The order of the low levels of Li₃He⁹⁺ (line with spacings R, 2R/3 and R, R = 1 bohr)

Two electrons move in the continuum around fixed nuclei: Li(1), Li(2), He and Li(3) lie on a line in that order, with spacings R, 2R/3 and R, where R = 1. In atomic units Ĥ = h₁ + h₂ + 1/r₁₂, with h = −∇²/2 − 3/r_Li(1) − 3/r_Li(2) − 2/r_He − 3/r_Li(3). Energies omit the nuclear repulsion, 6/0.667 + 6/1 + 9/1 + 6/1.667 + 9/1.667 + 9/2.667 ≈ 36.37. The point group is C∞v, of whose rotations about the z axis only multiples of 45° are used to sort the states. Levels are numbered 1¹Σ⁺, 2¹Σ⁺, … in each sector. How much of their order can be proved?

Bounds are rounded outwards (lower ones down, upper ones up). Gaps come from the printed numbers.

The states of h below −2.92 are counted by the eigenvalues above 1 of its Birman–Schwinger kernel. Expanding that in 2024 Sturmians, with a bound on the rest, shows that eigenvalue number 27 is at most 0.973, so there are only 26: 10×σ + 5×π + 2×δ + φ. Gaussian orbitals |i⟩ approximate those, and 3×π + 3×σ more allow for correlation. Bounds on their residuals prove h ≥ Σ eᵢ|i⟩⟨i| − 2.92(1 − P), where P projects on all 35. These are the main ones used below, with their radius about the centre of charge, their mean inverse distance from each kind of centre (which shows where they sit) and their e:

orbital | √⟨r²⟩ | ⟨1/r_Li(1)⟩ | ⟨1/r_Li(2)⟩ | ⟨1/r_He⟩ | ⟨1/r_Li(3)⟩ | e
1σ | 0.614 | 1.00 | 2.90 | 1.78 | 0.68 | −12.504
2σ | 1.18 | 1.50 | 1.05 | 1.36 | 1.42 | −10.118
3σ | 1.33 | 1.74 | 1.07 | 0.92 | 1.68 | −9.345
4σ | 1.14 | 1.02 | 1.50 | 1.75 | 1.45 | −7.393
1π | 1.1 | 0.76 | 1.19 | 1.09 | 0.64 | −6.804

Without repulsion a configuration has its bare energy, the sum of its e. A state with an electron outside P is only known to lie above −12.504 − 2.92 = −15.424, a ceiling on every bound from these orbitals. Bazley's projection restores part of the repulsion: by Cauchy–Schwarz, 1/r₁₂ is at least the operator that is (Q r₁₂ Q)⁻¹ on a set Q of configurations and 0 elsewhere, so that replacement lowers every level. Here Q holds all 1225 products, and the true Ĥ in the same space gives upper bounds (42 s). Each gap is relative to the level's distance below the one-electron ion at −12.490.

level | leading configuration (uncertified) | its bare energy | lower | upper | gap
1¹Σ⁺ | (1σ)² 96% | −12.504 − 12.504 = −25.008 | −23.413 | −23.272 | 1.3%
1³Σ⁺ | 1σ 2σ 98% | −12.504 − 10.118 = −22.622 | −21.814 | −21.784 | 0.32%
2¹Σ⁺ | 1σ 2σ 93% | −12.504 − 10.118 = −22.622 | −21.589 | −21.528 | 0.67%
2³Σ⁺ | 1σ 3σ 98% | −12.504 − 9.345 = −21.849 | −21.065 | −21.028 | 0.43%
3¹Σ⁺ | 1σ 3σ 90% | −12.504 − 9.345 = −21.849 | −20.870 | −20.767 | 1.2%
4¹Σ⁺ | (2σ)² 86% | −10.118 − 10.118 = −20.236 | −19.336 | −19.272 | 0.94%
3³Σ⁺ | 2σ 3σ 51% | −10.118 − 9.345 = −19.463 | −18.964 | −18.909 | 0.86%
4³Σ⁺ | 1σ 4σ 51% | −12.504 − 7.393 = −19.897 | −18.917 | −18.886 | 0.48%
5¹Σ⁺ | 1σ 4σ 81% | −12.504 − 7.393 = −19.897 | −18.692 | −18.525 | 2.8%
1³Π | 1σ 1π 98% | −12.504 − 6.804 = −19.308 | −18.375 | −18.337 | 0.65%
1¹Π | 1σ 1π 97% | −12.504 − 6.804 = −19.308 | −18.234 | −18.155 | 1.4%

The same calculation puts every other level at −18.086 or above, so exactly 5·1 + 1·2 + 4·3 + 1·6 = 25 states lie lower, counting each level's spin and spatial degeneracy. The proved order is 1¹Σ⁺ < 1³Σ⁺ < 2¹Σ⁺ < 2³Σ⁺ < 3¹Σ⁺ < 4¹Σ⁺ < {3³Σ⁺, 4³Σ⁺} < 5¹Σ⁺ < 1³Π < 1¹Π, with overlapping enclosures in braces. Repulsion puts 3³Σ⁺ below 5¹Σ⁺, although 2σ 3σ starts 0.434 above 1σ 4σ.

Separate Temple–Lehmann bounds with correlated Gaussians narrow 1¹Σ⁺ to [−23.28246, −23.28139], 1³Σ⁺ to [−21.78860, −21.78579] and 1³Π to [−18.34275, −18.33992].

Where one configuration makes up at least half of both a triplet and a singlet of the same symmetry, the best of these enclosures test Hund's rule. The means are those of the pure configuration in each spin:

configuration | levels | ⟨r₁₂⟩ | ⟨1/r₁₂⟩ | singlet − triplet | lower level
1σ 2σ | 1³Σ⁺, 2¹Σ⁺ | 1.36, 1.10 | 0.855, 1.21 | [0.19679, 0.26060] | triplet
1σ 3σ | 2³Σ⁺, 3¹Σ⁺ | 1.40, 1.33 | 0.808, 1.07 | [0.158, 0.298] | triplet
1σ 4σ | 4³Σ⁺, 5¹Σ⁺ | 1.23, 1.15 | 0.988, 1.42 | [0.194, 0.392] | triplet
1σ 1π | 1³Π, 1¹Π | 1.19, 1.06 | 0.991, 1.23 | [0.10592, 0.18775] | triplet